Choosing moments to bound the energy of a 12-site piece of the triangular lattice in the Hubbard model

The sites, with one orbital each, lie on a triangular grid:

 1   2   3       4   5
   6       7   8   9  10
        11          12

The 16 nearest-neighbour bonds are 1–2–3, 4–5, 7–8–9–10, 1–6, 2–6, 3–7, 4–8, 4–9, 5–9, 5–10, 7–11, 9–12 and 10–12. The Hamiltonian is H = −Σ tᵢⱼhᵢⱼ + U Σ nᵢ↑nᵢ↓, where hᵢⱼ = Σσ (c†ᵢσ cⱼσ + h.c.) hops along a bond. The hopping tᵢⱼ is 2 on 1–2 and 2–6, and 1 on the other bonds, with U = 4.

E₀ is the lowest energy of this finite lattice model with 12 electrons. Which of nine families of constraints raise a lower bound on it most cheaply?

Bounds are rounded outwards (lower ones down, upper ones up). Unless stated otherwise, gaps and percentages come from the printed numbers.

The one-electron levels are −3.509, −3.258, −1.713, −0.870, −0.112, −0.052, 0.832, 1, 1.435, 1.566, 2.020 and 2.662, so 12 free electrons close a shell below a gap of 0.884, at a total of −19.03. With the interaction, the best determinant found, with Sᶻ = 1, gives E₀ ≤ −8.198, and a Lanczos vector of spin 1 over 853,776 determinants gives E₀ ≤ −9.441. Their difference, 1.243, serves as the correlation energy.

A ground state makes the matrix ⟨A†B⟩ positive semidefinite for A, B in any list of operators, and has ⟨A†(Σnᵢ − 12)⟩ = 0, so the least ⟨H⟩ under these conditions is a lower bound. The first list has 1, cᵢσ, nᵢ, nᵢ↑nᵢ↓, cᵢ↑cᵢ↓, the spins Sᵢ and their adjoints. Averaging over spin rotations and the symmetry (1↔6) leaves 413 unknown moments, and the bound is −17.769. No state has the optimal moments found. They make site 7 empty, single and double with probabilities p₀ = 0.000, p₁ = 1.000 and p₂ = 0.000, for which Cauchy–Schwarz limits √(⟨h₃₇⟩² + ⟨h₇₈⟩² + ⟨h₇,₁₁⟩²) to √(8p₁)(√p₀ + √p₂) = 0.00, yet they have √(1.122² + 0.838² + 1.369²) = 1.96.

At site 2 the equations of motion are
  [c₂↑, H] = −2c₁↑ − c₃↑ − 2c₆↑ + 4n₂↓c₂↑,
  [n₂↓c₂↑, H] = 4n₂↓c₂↑ − 2(n₂↓c₁↑ − S⁻₂c₁↓ + c†₁↓c₂↑c₂↓) − (n₂↓c₃↑ − S⁻₂c₃↓ + c†₃↓c₂↑c₂↓) − 2(n₂↓c₆↑ − S⁻₂c₆↓ + c†₆↓c₂↑c₂↓).
They suggest some of these nine candidates, each taken together with adjoints, spin-rotated images and i ↔ j:
- Hubbard operators: nᵢ↓cᵢ↑ on the 12 sites
- bond hops: c†ᵢσ cⱼσ′ on the 16 bonds
- bond pairs: cᵢσ cⱼσ′ on the 16 bonds
- spin-dressed electrons: Sᶻᵢcⱼ↑ + S⁻ᵢcⱼ↓ on the 16 bonds
- charge-dressed electrons: nᵢcⱼ↑ on the 16 bonds
- spin twists: Sᵢ×Sⱼ on the 16 bonds
- assisted hops: Σσ (nᵢ,−σ − ½)c†ᵢσ cⱼσ on the 16 bonds
- distant spin dressings: Sᶻᵢcₖ↑ + S⁻ᵢcₖ↓ on the 14 pairs i, k two bonds apart
- two-site density matrices: ρ ⪰ 0 on the 16 bonds

Each round tries every candidate left. The table gives the share of the remaining gap that it closes, and in brackets the moments that it adds. Of those that close at least 2% and a third of the round's largest share, the best per added moment is kept. A row ends when its family is kept, and too large means over 3500 moments. Nothing tried in round 5 reaches 2%, so we stop there. Figures for sets whose bounds aren't printed use unrounded values.

candidate | round 1 | round 2 | round 3 | round 4 | round 5
Hubbard operators | 77% (167) | 68% (123)
bond hops | 79% (774) | 71% (745) | 26% (745) | 8% (669) | 1% (600)
bond pairs | 46% (365) | 36% (336) | 4% (336) | <0.1% (306) | 1% (306)
spin-dressed electrons | 0% (676) | 34% (632) | 66% (869)
charge-dressed electrons | 56% (661) | 32% (617) | 18% (854) | 16% (1400) | too large
spin twists | 0% (93) | 13% (93) | 1% (93) | 4% (93) | 0.1% (93)
assisted hops | 48% (1411) | 27% (1367) | 5% (1354) | 0.2% (1327) | too large
distant spin dressings | 0% (565) | 16% (565) | 20% (750) | 43% (1301)
two-site density matrices | 36% (44)

round | added | moments | largest block | seconds for the kept set | E₀ ≥ | gap/correlation energy
1 | two-site density matrices | 457 | 22 | 0.2 | −14.761 | 428%
2 | Hubbard operators | 580 | 22 | 0.3 | −11.125 | 135%
3 | spin-dressed electrons | 1449 | 51 | 1.8 | −10.016 | 46%
4 | distant spin dressings | 2750 | 77 | 9.7 | −9.769 | 26%

The spin-dressed electrons work together with the two-site density matrices: they raise the bound by under 0.001 in round 1, but by 1.810 in round 2. Once the Hubbard operators are in, the gain from bond hops falls from 3.771 to 0.431. Leaving one family out of the final set multiplies its gap by 1.01 (two-site density matrices), 9.9 (Hubbard operators), 4.1 (spin-dressed electrons) and 1.75 (distant spin dressings).

Here are some uncertified moments of the optima found, beside the symmetry-averaged trial state's. Some spin correlations are left out.

moment | round 1 | round 2 | round 4 | trial state
⟨n₁⟩ | 0.987 | 1.009 | 1.024 | 1.049
⟨n₂⟩ | 1.000 | 0.941 | 0.912 | 0.919
⟨n₃⟩ | 1.027 | 1.034 | 1.016 | 0.999
⟨n₄⟩ | 0.991 | 1.000 | 0.991 | 0.982
⟨n₅⟩ | 1.011 | 1.013 | 1.043 | 1.045
⟨n₇⟩ | 0.994 | 1.018 | 1.026 | 1.008
⟨n₈⟩ | 1.009 | 1.016 | 1.023 | 1.027
⟨n₁↑n₁↓⟩ | 0.071 | 0.103 | 0.123 | 0.133
⟨n₂↑n₂↓⟩ | 0.078 | 0.127 | 0.134 | 0.139
⟨n₃↑n₃↓⟩ | 0.058 | 0.089 | 0.089 | 0.075
⟨n₄↑n₄↓⟩ | 0.051 | 0.092 | 0.116 | 0.121
⟨n₅↑n₅↓⟩ | 0.059 | 0.084 | 0.136 | 0.150
⟨n₇↑n₇↓⟩ | 0.046 | 0.128 | 0.139 | 0.129
⟨n₈↑n₈↓⟩ | 0.060 | 0.101 | 0.134 | 0.144
⟨h₁₂⟩ | 1.144 | 1.178 | 1.227 | 1.254
⟨h₁₆⟩ | 0.607 | 0.417 | 0.216 | 0.097
⟨h₂₃⟩ | 1.056 | 0.737 | 0.575 | 0.488
⟨h₃₇⟩ | 1.087 | 0.968 | 0.970 | 0.949
⟨h₄₅⟩ | 1.109 | 0.826 | 0.956 | 1.046
⟨h₄₈⟩ | 0.829 | 0.857 | 0.756 | 0.741
⟨h₄₉⟩ | 0.737 | 0.720 | 0.666 | 0.602
⟨S₁·S₂⟩ | – | – | −0.269 | −0.284
⟨S₁·S₆⟩ | – | – | 0.110 | 0.152
⟨S₂·S₃⟩ | – | – | −0.080 | −0.070
⟨S₃·S₇⟩ | – | – | −0.275 | −0.301
⟨S₄·S₅⟩ | – | – | −0.250 | −0.268
⟨S₄·S₈⟩ | – | – | −0.130 | −0.130

With the multipliers checked in interval arithmetic, the families kept give −9.769 ≤ E₀ ≤ −9.441. For other values of U, here is the bracket with the first list and Hubbard operators, and the share of it that one more family closes. Families that would need 1800 moments or more in the original model are left out.

U | −8 | −2 | 1 | 2 | 8 | 16
E₀ ≤ | −54.776 | −26.234 | −15.948 | −13.215 | −5.765 | −3.157
E₀ ≥ | −56.215 | −26.630 | −16.131 | −14.110 | −8.113 | −4.949
bond hops | 16% | 15% | 27% | 32% | 29% | 29%
bond pairs | 0% | 0% | 0% | 11% | 10% | 15%
spin-dressed electrons | 26% | 46% | 72% | 74% | 76% | 83%
charge-dressed electrons | 59% | 49% | 48% | 30% | 24% | 20%
spin twists | 0% | 0% | 0% | 0% | 0% | 0%
distant spin dressings | 2% | 17% | 36% | 25% | 13% | 8%
two-site density matrices | 16% | 4% | 11% | 17% | 16% | 21%